Ground-state phase diagram of the 4-state Potts model on the stretched diamond lattice

The infinite stretched diamond lattice has sites (0,0,0), (1,1,1), repeated with periods (2,2,0), (2,−2,0) and (2,0,2), with metric R² = x² + y² + 3z². Each site has one of 4 colours s, and H = Σ J δ(sᵢ, sⱼ), counting each pair once, with couplings labelled by symmetry class.

class | R² | example | pairs per site
1 | 5 | (0,0,0) to (1,1,1) | 2
2 | 8 | (0,0,0) to (2,2,0) | 2
3 | 13 | (0,0,0) to (−3,1,1) | 4

Bound the ground-state energy per site, E₀, for all real J₁, J₂ and J₃.

With spatial averages P = ⟨δ(sᵢ, sⱼ)⟩, the energy per site is E = 2J₁P₁ + 2J₂P₂ + 4J₃P₃. An inequality that holds in every state of a small cluster can be averaged over all the cluster's symmetry images. That makes it a linear constraint on these moments in any configuration, periodic or not. Below, a, b, c, … are the values on a cluster's sites, in order, and brackets give the classes of their pairs.

On the triangle a (0,0,0), b (2,2,0), c (1,1,1) [ac, bc in class 1; ab in 2], weights 1, 1, −1 give ⟨Σ N²⟩ = 3 − 4P₁ + 2P₂ ≥ 1, or L₁ = 1 − 2P₁ + P₂ ≥ 0. Here N is the total weight of the sites of one colour, and 4 integers with a given sum have the least Σ N² when as equal as possible.
On the right triangle a (0,0,0), b (−2,2,0), c (1,1,1) [ac in 1; ab in 2; bc in 3], weights −1, 1, 1 give ⟨Σ N²⟩ = 3 − 2P₁ − 2P₂ + 2P₃ ≥ 1, or L₂ = 1 − P₁ − P₂ + P₃ ≥ 0.
On (0,0,0), (2,2,0), (3,−1,1) [ab in 2; ac, bc in 3], weights 1, 1, −1 give ⟨Σ N²⟩ = 3 + 2P₂ − 4P₃ ≥ 1, or L₃ = 1 + P₂ − 2P₃ ≥ 0.
On the sites of L₂, weights 1, −1, 1 give ⟨Σ N²⟩ = 3 + 2P₁ − 2P₂ − 2P₃ ≥ 1, or L₄ = 1 + P₁ − P₂ − P₃ ≥ 0.
On the tetrahedron a (0,0,0), b (2,2,0), c (3,−1,1), d (1,1,1) [ad, bd in 1; ab, cd in 2; ac, bc in 3], weights 1, 1, 1, −1 give ⟨Σ N²⟩ = 4 − 4P₁ + 4P₃ ≥ 1+1, or L₅ = 1 − 2P₁ + 2P₃ ≥ 0.
On the sites of L₅, weights 1, 1, −1, 1 give ⟨Σ N²⟩ = 4 + 4P₁ − 4P₃ ≥ 1+1, or L₆ = 1 + 2P₁ − 2P₃ ≥ 0.

These, with the obvious P₁ ≥ 0, P₂ ≥ 0 and P₃ ≥ 0, enclose a polytope with 10 vertices. As E is linear, its least value at a vertex bounds E₀ from below.

vertex | k with Lₖ = 0 | P₁ | P₂ | P₃ | E
I | 1, 2, 3, 4 | 1 | 1 | 1 | 2J₁ + 2J₂ + 4J₃
II | 2, 4 | 0 | 1 | 0 | 2J₂
III | 1, 2, 5 | 3/4 | 1/2 | 1/4 | (3J₁ + 2J₂ + 2J₃)/2
IV | 1, 3 | 1/2 | 0 | 1/2 | J₁ + 2J₃
V | 3, 4, 6 | 1/4 | 1/2 | 3/4 | (J₁ + 2J₂ + 6J₃)/2
VI | – | 0 | 0 | 0 | 0
VII | 2, 5 | 1/2 | 1/2 | 0 | J₁ + J₂
VIII | 3, 6 | 0 | 0 | 1/2 | 2J₃
IX | 1, 5 | 1/2 | 0 | 0 | J₁
X | 4, 6 | 0 | 1/2 | 1/2 | J₂ + 2J₃

Periodic structures realize these:
I: colour 1 everywhere.
II: colour 1 where x ≡ 1 mod 2; otherwise colour 2 (2-site cell).
III: colour 1 where x + y − z ≡ 0, 1 mod 8; otherwise colour 2 (4-site cell).
IV: colour 1 where y ≡ 0, 1 mod 4; otherwise colour 2 (4-site cell).
V: colour 1 where x + y − z ≡ 0, 5 mod 8; otherwise colour 2 (4-site cell).
VI: colour 1 where y ≡ 1 mod 4; colour 2 for 3; colour 3 for 0; otherwise colour 4 (4-site cell).
VII: colour 1 where x − y ≡ 0 mod 3; colour 2 for 2; otherwise colour 3 (6-site cell).
VIII: colour 1 where y ≡ 0 mod 3; colour 2 for 1; otherwise colour 3 (6-site cell).
IX: colour 1 at (0,0,0), (1,1,1); colour 2 at (0,2,2), (1,3,3); colour 3 at (0,4,0), (1,5,1); otherwise colour 4, with periods (2,0,2), (4,4,0), (−2,4,2) (8-site cell).
X: colour 1 at (0,0,0), (−1,1,3); colour 2 at (1,5,1), (0,2,2); colour 3 at (0,4,0), (1,3,3); otherwise colour 4, with periods (2,−2,0), (4,4,0), (2,2,4) (8-site cell).

As all 10 are realized, the bound is always exact. A realized vertex is a ground state wherever no adjacent vertex (in brackets) is lower, for example:
IV: J₁ + 2J₂ + 2J₃ ≥ 0 (I), J₁ ≤ 0 (VIII), J₃ ≤ 0 (IX).
V: 3J₁ + 2J₂ + 2J₃ ≥ 0 (I), J₁ + 2J₂ + 2J₃ ≤ 0 (VIII), J₁ + 2J₃ ≤ 0 (X).
VI: J₂ ≥ 0 (II), J₃ ≥ 0 (VIII), J₁ ≥ 0 (IX).
VII: J₂ ≥ J₁ (II), J₁ + 2J₃ ≥ 0 (III), J₂ ≤ 0 (IX).
VIII: J₁ ≥ 0 (IV), J₁ + 2J₂ + 2J₃ ≥ 0 (V), J₃ ≤ 0 (VI), J₂ ≥ 0 (X).
IX: J₁ + 2J₂ + 2J₃ ≥ 0 (III), J₃ ≥ 0 (IV), J₁ ≤ 0 (VI), J₂ ≥ 0 (VII).
X: J₂ ≥ 2J₃ (II), J₁ + 2J₃ ≥ 0 (V), J₂ ≤ 0 (VIII).

The last table starts from the box in which each moment has its own range, and admits the Lₖ by cluster size. It counts the region's vertices and those that a structure realizes. The searches whose results were kept took 0.02 s, with candidate clusters and inequalities already listed.

inequalities | vertices | realized | relative volume
none | 8 | 3 | 2.82
up to 3 sites | 8 | 6 | 1.02
up to 4 sites | 10 | 10 | 1.00